Closed-form bounds for a C₂₁H₁₅ radical with four hexagons in the Hubbard model

The molecule is C₂₁H₁₅, with the SMILES [CH2]C=C1C=CC2=C3C(=CC=C2C2=CC=CC=C2)C=CC=C13. Its 21 carbons, numbered in that order, have one π orbital each, and the 24 bonds are 1–2–…–17, 18–19–20–21, 3–21, 6–11, 7–21, 8–18 and 12–17. The Hamiltonian is H = −t Σ hᵢⱼ + U Σ nᵢ↑nᵢ↓, where hᵢⱼ = Σσ (c†ᵢσ cⱼσ + h.c.) hops along a bond. Here t = 1 and U = 2, so energies are in units of t.

We bracket E₀, the lowest energy of this finite lattice model with 21 π electrons, from the bond graph and its spectrum. Working figures are rounded, while bounds come from interval arithmetic.

Bounds are rounded outwards (lower ones down, upper ones up), and working figures to the nearest. Gaps and percentages come from the printed bounds, and a percentage after “at least” is rounded down.

The graph is bipartite, with the 11 atoms 1, 3, 5, 7, 9, 11, 13, 15, 17, 18 and 20 on one sublattice and 10 on the other, so by Lieb's theorem the ground state has spin 1/2. Its adjacency matrix A has one zero eigenvalue, and the others are ±x, where y = x² solves y¹⁰ − 24y⁹ + 242y⁸ − … + 279 = 0. So x = 2.5256, 2.1642, 1.8773, 1.7321, 1.3008, 1.2420, 1 (twice), 0.8269 and 0.7035. Dropping the repulsion gives E₀ ≥ −2Σx ≥ −28.745.

At half filling the repulsion equals Σ(nᵢ − 1)². Give each atom all of its repulsion and half of each hop. Its d neighbours act as one orbital with hopping √d/2, so that star's lowest energy is 0.5 − √(0.25 + d). With one of degree 1, 13 of degree 2 and seven of degree 3, E₀ ≥ −0.6181 − 13×1.0000 − 7×1.3028 = −22.7377.

Langer and Mattis's bound splits H − 10.5 by spin, into two copies of Tσ + 0.5Σsᵢ(nᵢσ − ½), where Tσ is one spin's hopping and sᵢ = 2nᵢ,−σ − 1 = ±1 is conserved. With s the diagonal matrix of those signs, each is at least −½tr√(A² + 0.25 − 0.5(As + sA)). Changing sign on one sublattice reverses only the last term, so by concavity it can be dropped:
E₀ ≥ 10.5 − tr√(A² + 0.25) ≈ 10.5 − 2(2.5746 + 2.2212 + 1.9427 + 1.8028 + 1.3936 + 1.3389 + 2×1.1180 + 0.9663 + 0.8631) − 0.5 = −20.6784, and the certified bound is E₀ ≥ −20.679.

Counting closed walks avoids the eigenvalues. From tr A² = 48, Jensen's inequality gives E₀ ≥ 10.5 − 21√(16/7 + 0.25) ≥ −22.941. The graph has 24 bonds, 34 two-bond paths, 50 three-bond paths, seven three-armed stars and four 6-cycles, so tr A⁴ = 2×24 + 4×34 = 184 and tr A⁶ = 2×24 + 12×34 + 6×50 + 12×7 + 12×4 = 888. The Gauss rule with these moments of y = x² has nodes at the roots of 195y² − 1227y + 1096, 1.07788 and 5.21443, with weights 14.86818 and 6.13182. It can only overestimate √(y + 0.25), whose fourth derivative is negative, so E₀ ≥ −20.967, which recovers 87% of the 2.262 that Jensen lost.

For upper bounds, let the two spins fill the negative levels of −A with opposite staggered potentials ±Δ. At Δ = 0.2, with ω = √(x² + Δ²), each eigenvalue ±x contributes −x²/ω to the hopping energy and Δ/ω to the total staggered moment.

x | eigenvalues | ω | x²/ω | Δ/ω
2.5256 | 2 | 2.5335 | 2.5177 | 0.0789
2.1642 | 2 | 2.1734 | 2.1550 | 0.0920
1.8773 | 2 | 1.8879 | 1.8668 | 0.1059
1.7321 | 2 | 1.7436 | 1.7207 | 0.1147
1.3008 | 2 | 1.3161 | 1.2857 | 0.1520
1.2420 | 2 | 1.2580 | 1.2262 | 0.1590
1.0000 | 4 | 1.0198 | 0.9806 | 0.1961
0.8269 | 2 | 0.8507 | 0.8038 | 0.2351
0.7035 | 2 | 0.7314 | 0.6767 | 0.2734
0.0000 | 1 | 0.2000 | 0.0000 | 1.0000

The hopping energy is −28.4276, and the moment per atom is m = 0.20030. Each atom's double occupancy is (1 − mᵢ²)/4, and uneven moments only lower the total, so this spin-density wave's repulsion is at most 10.5(1 − m²) ≈ 10.0787, and E₀ ≤ −18.348. A self-consistent unrestricted determinant reaches −18.392, with |n↑ − n↓| = 0.47 (1), 0.29 (2), 0.28 (5, 9, 18, 20), 0.26 (3), 0.24 (11), 0.22 (4), 0.18 (10, 19), 0.15 (21), 0.14 (6), 0.13 (8), 0.11 (13, 17), 0.10 (7, 15) and 0.08 (12, 14, 16) on the atoms in brackets.

A product of singlets puts the six-electron ground state on the hexagons {3, 4, 5, 6, 7, 21} and {12, 13, 14, 15, 16, 17} (at most −5.4094 each) and the two-electron one on 1–2, 8–18, 10–11 and 19–20 (1 − √5 = −1.2361 each), and leaves one electron on atom 9. The other eight bonds average to zero, so E₀ ≤ −15.763.

With the unrestricted determinant, −20.679 ≤ E₀ ≤ −18.392, a gap of 12% of that state's binding energy from separate atoms. A matrix-product state of bond dimension 200 reaches −19.679, so at least 56% of that gap is on the upper side. Redoing the closed-form constructions at other U gives:

U | E₀ ≥ | ≤ spin-density wave | ≤ product of singlets | gap to the best of these
0.5 | −26.372 | −26.125 | −21.612 | 0.95%
1 | −24.248 | −23.513 | −19.448 | 3.1%
4 | −15.623 | −11.033 | −10.651 | 42%
8 | −10.108 | −5.862 | −5.984 | 69%
16 | −5.686 | −2.982 | −3.105 | 83%